A particle in a wavy disc with the harmonics 1, 2 and 4

A hard wall follows (ρ cos t, ρ sin t), with ρ = 1 + 0.2 cos t + 0.2 cos 2t + 0.05 cos 4t. Bound the lowest eigenvalue λ of the continuum −∇² inside.

Bounds, including those on the sums u and v, are rounded outwards (lower ones down, upper ones up). Percentages come from the printed bounds.

The area is 1.04125π, so Faber–Krahn gives λ ≥ 5.554. In polar coordinates, these two sums solve −∇²ψ = k²ψ exactly, for k = 2.39 and 2.49:

u = J₀(2.39r) + 0.48 J₁(2.39r) cos θ + 0.61 J₂(2.39r) cos 2θ − 0.07 J₃(2.39r) cos 3θ + 0.47 J₄(2.39r) cos 4θ
v = J₀(2.49r) + 0.53 J₁(2.49r) cos θ + 0.64 J₂(2.49r) cos 2θ − 0.07 J₃(2.49r) cos 3θ + 0.38 J₄(2.49r) cos 4θ

Along the part of the wall that symmetry doesn't repeat, with each term rounded to three decimals and left out if that gives zero:

t | r | u on the wall | v on the wall
0° | 1.450 | −0.375 + 0.073 + 0.282 − 0.027 + 0.094 = 0.047 | −0.393 + 0.048 + 0.284 − 0.028 + 0.084 = −0.005
15° | 1.391 | −0.350 + 0.097 + 0.252 − 0.018 + 0.042 = 0.023 | −0.375 + 0.078 + 0.257 − 0.019 + 0.038 = −0.021
30° | 1.248 | −0.254 + 0.144 + 0.148 − 0.031 = 0.007 | −0.294 + 0.137 + 0.156 − 0.028 = −0.029
45° | 1.091 | −0.101 + 0.159 + 0.012 − 0.040 = 0.030 | −0.150 + 0.163 + 0.013 − 0.037 = −0.011
60° | 0.975 | 0.039 + 0.128 − 0.128 + 0.013 − 0.014 = 0.038 | −0.012 + 0.136 − 0.139 + 0.014 − 0.013 = −0.014
75° | 0.904 | 0.133 + 0.070 − 0.204 + 0.008 + 0.010 = 0.017 | 0.083 + 0.075 − 0.224 + 0.008 + 0.010 = −0.048
90° | 0.850 | 0.206 − 0.219 + 0.017 = 0.004 | 0.157 − 0.242 + 0.016 = −0.069
105° | 0.800 | 0.275 − 0.072 − 0.176 − 0.006 + 0.007 = 0.028 | 0.228 − 0.079 − 0.195 − 0.006 + 0.006 = −0.046
120° | 0.775 | 0.310 − 0.140 − 0.097 − 0.007 − 0.006 = 0.060 | 0.265 − 0.154 − 0.108 − 0.008 − 0.006 = −0.011
135° | 0.809 | 0.263 − 0.197 − 0.006 − 0.014 = 0.046 | 0.216 − 0.216 − 0.006 − 0.013 = −0.019
150° | 0.902 | 0.135 − 0.234 + 0.118 − 0.010 = 0.009 | 0.085 − 0.252 + 0.129 − 0.010 = −0.048
165° | 1.005 | 0.001 − 0.241 + 0.228 + 0.010 + 0.015 = 0.013 | −0.050 − 0.254 + 0.247 + 0.011 + 0.014 = −0.032
180° | 1.050 | −0.053 − 0.237 + 0.273 + 0.015 + 0.035 = 0.033 | −0.104 − 0.247 + 0.295 + 0.017 + 0.033 = −0.006

A fine grid with a bound on the second derivative proves u ≥ 0.0027 and v ≤ −0.0046 on the whole wall. As v(0) = 1, a nodal domain of v lies inside, so λ ≤ 2.49² = 6.2001. If u were negative somewhere inside, that nodal domain would have the level 2.39², and so by Faber–Krahn an area of at least 1.012π. For r ≤ 0.2, |Jₘ(x)| ≤ (x/2)ᵐ/m! gives u ≥ J₀(0.478) − 0.133 > 0. The remaining area 1.00125π is too small. So u is positive, and by Barta λ ≥ 2.39² = 5.7121. Linear programs for the coefficients, which must leave a margin for the gaps in the grid, give:

highest order | lower | upper | gap/upper | time
0 | 2.75 | 9.63 | 71% | 0.2 s
1 | 3.61 | 8.01 | 55% | 0.3 s
2 | 5.56 | 6.31 | 12% | 0.4 s
4 | 5.74 | 6.14 | 6.5% | 0.6 s
7 | 5.897 | 5.993 | 1.6% | 0.8 s
11 | 5.930 | 5.960 | 0.50% | 1.1 s
17 | 5.936 | 5.954 | 0.30% | 1.2 s

The best lower bound, 5.936, beats Faber–Krahn by 6.9%.